Testing a trial state with one node for a quadratic-plus-cubic potential in three dimensions

(a) A particle in three dimensions has H = −∇² + V with V = r³ − r²/2 (ħ²/2m = 1). E₀ < E₁ < … are its levels with angular momentum ℓ = 1. Writing ψ = rYf(r), with Y a spherical harmonic, makes f a radial function in 5 dimensions, with ∇²f = f″ + 4f′/r and weight r⁴. The state f = (r − 1)φ with φ = e^(−2r) has as many nodes as the eigenfunction of E₁, and mean energy C. Prove or refute the claim E₁ ≤ C.
(b) As in (a), with V = 2r³ − r²/2 and f = (r − 4/5)φ.

Bounds are rounded outwards (lower ones down, upper ones up), and C is rounded towards E₁. Gaps and percentages come from the rounded numbers as printed.

(a) The variational principle covers the trial state only if it is orthogonal to the exact lowest state. Here f′/φ = 3 − 2r. Averaging over the normalized φ², ⟨rⁿ⁺¹⟩/⟨rⁿ⟩ = (n + 5)/4, so ⟨r⟩ = 5/4, ⟨r²⟩ = 15/8, ⟨r³⟩ = 105/32, ⟨r⁴⟩ = 105/16 and ⟨r⁵⟩ = 945/64. Then
  norm = ⟨r² − 2r + 1⟩ = 15/8 − 5/2 + 1 = 3/8
  kinetic = ⟨4r² − 12r + 9⟩ = 15/2 − 15 + 9 = 3/2
  potential = ⟨r⁵ − 5r⁴/2 + 2r³ − r²/2⟩ = 945/64 − 525/32 + 105/16 − 15/16 = 255/64
so C = (3/2 + 255/64)/(3/8) = 117/8 > 14.62.

Let ξ = P exp(−∫W dr) have one node. States that vanish at ξ's node form a subspace of codimension one, on which Barta's argument works on each side, so E₁ ≥ inf U with U = Hξ/ξ = V + div W − W² + (2WP′ − ∇²P)/P and div W = W′ + 4W/r. W is chosen to cancel the pole, and primes mean d/dr. Take P = r − 4/3 and W = 5r/3 − 13/18. Then
  2WP′ − ∇²P = 10r/3 − 13/9 − 4/r = (10/3 + 3/r)(r − 4/3)
  V + div W − W² = r³ − 59r²/18 + 65r/27 + 2531/324 − 26/(9r)
  U = r³ − 59r²/18 + 65r/27 + 3611/324 + 1/(9r)
  r(U − 429/40) = r⁴ − 59r³/18 + 65r²/27 + 1361r/3240 + 1/9 = (r² − 59r/36 − 1/6)² + (71/1296)(r − 6/5)² + 17r/3240 + 1/225 ≥ 0
so E₁ ≥ 429/40 > 10.72.

A second Ritz value is always an upper bound. Take φ = r³ e^(−4r) and the orthogonal χ = (r − 11/8)φ. Matrix elements are taken as (g, Hh) = ∫(g′h′ + Vgh). Averaging over the normalized φ², ⟨rⁿ⁺¹⟩/⟨rⁿ⟩ = (n + 11)/8, so ⟨1/r²⟩ = 32/45, ⟨1/r⟩ = 4/5, ⟨r⟩ = 11/8, ⟨r²⟩ = 33/16, ⟨r³⟩ = 429/128, ⟨r⁴⟩ = 3003/512 and ⟨r⁵⟩ = 45045/4096. Then
  (φ, Hφ) = ⟨r³ − r²/2 + 16 − 24/r + 9/r²⟩ = 429/128 − 33/32 + 16 − 96/5 + 32/5 = 3533/640
  (φ, Hχ) = ⟨r⁴ − 15r³/8 + 11r²/16 + 16r − 50 + 45/r − 99/(8r²)⟩ = 3003/512 − 6435/1024 + 363/256 + 22 − 50 + 36 − 44/5 = 1019/5120
  (χ, Hχ) = ⟨r⁵ − 13r⁴/4 + 209r³/64 + 1927r²/128 − 76r + 493/4 − 627/(8r) + 1089/(64r²)⟩ = 45045/4096 − 39039/2048 + 89661/8192 + 63591/2048 − 209/2 + 493/4 − 627/10 + 121/10 = 85219/40960
  ‖χ‖² = ⟨r² − 11r/4 + 121/64⟩ = 33/16 − 121/32 + 121/64 = 11/64
The Ritz values solve (E − 3533/640)(E − 85219/7040) = 1038361/4505600, so E₀ ≤ 62041/7040 − √((11589/3520)² + 1038361/4505600) < 5.49 and E₁ ≤ 62041/7040 + √((11589/3520)² + 1038361/4505600) < 12.14. That is less than C, so the claim is true here.

So 10.72 ≤ E₁ ≤ 12.14, a gap of 23% of the spacing E₁ − E₀ (6.09). Numerically (uncertified) E₁ ≈ 11.391. On the same scale the lower bound misses it by 11%, and the upper by 12%.

(b) Here f′/φ = 13/5 − 2r. Averaging over the normalized φ², ⟨rⁿ⁺¹⟩/⟨rⁿ⟩ = (n + 5)/4, so ⟨r⟩ = 5/4, ⟨r²⟩ = 15/8, ⟨r³⟩ = 105/32, ⟨r⁴⟩ = 105/16 and ⟨r⁵⟩ = 945/64. Then
  norm = ⟨r² − 8r/5 + 16/25⟩ = 15/8 − 2 + 16/25 = 103/200
  kinetic = ⟨4r² − 52r/5 + 169/25⟩ = 15/2 − 13 + 169/25 = 63/50
  potential = ⟨2r⁵ − 37r⁴/10 + 52r³/25 − 8r²/25⟩ = 945/32 − 777/32 + 273/40 − 3/5 = 459/40
so C = (63/50 + 459/40)/(103/200) = 2547/103 > 24.72.

The harmonic potential V₀ = 4r² has levels eₙ = 2(4n + 5). Since
  V − V₀ + 27/8 = 2r³ − 9r²/2 + 27/8 = (r − 3/2)²(2r + 3/2) ≥ 0
min–max gives E₁ ≥ 18 − 27/8 = 117/8.

Take φ = r³ e^(−5r) and the orthogonal χ = (r − 11/10)φ. Averaging over the normalized φ², ⟨rⁿ⁺¹⟩/⟨rⁿ⟩ = (n + 11)/10, so ⟨1/r²⟩ = 10/9, ⟨1/r⟩ = 1, ⟨r⟩ = 11/10, ⟨r²⟩ = 33/25, ⟨r³⟩ = 429/250, ⟨r⁴⟩ = 3003/1250 and ⟨r⁵⟩ = 9009/2500. Then
  (φ, Hφ) = ⟨2r³ − r²/2 + 25 − 30/r + 9/r²⟩ = 429/125 − 33/50 + 25 − 30 + 10 = 1943/250
  (φ, Hχ) = ⟨2r⁴ − 27r³/10 + 11r²/20 + 25r − 125/2 + 45/r − 99/(10r²)⟩ = 3003/625 − 11583/2500 + 363/500 + 55/2 − 125/2 + 45 − 11 = −64/625
  (χ, Hχ) = ⟨2r⁵ − 49r⁴/10 + 88r³/25 + 4879r²/200 − 95r + 493/4 − 627/(10r) + 1089/(100r²)⟩ = 9009/1250 − 147147/12500 + 18876/3125 + 161007/5000 − 209/2 + 493/4 − 627/10 + 121/10 = 45679/25000
  ‖χ‖² = ⟨r² − 11r/5 + 121/100⟩ = 33/25 − 121/50 + 121/100 = 11/100
The Ritz values solve (E − 1943/250)(E − 45679/2750) = 16384/171875, so E₀ ≤ 16763/1375 − √((12153/2750)² + 16384/171875) < 7.77 and E₁ ≤ 16763/1375 + √((12153/2750)² + 16384/171875) < 16.63. That is less than C, so the claim is true here.

So 14.62 ≤ E₁ ≤ 16.63, a gap of 24% of the spacing E₁ − E₀ (8.30). Numerically (uncertified) E₁ ≈ 15.815. On the same scale the lower bound misses it by 14%, and the upper by 9.8%.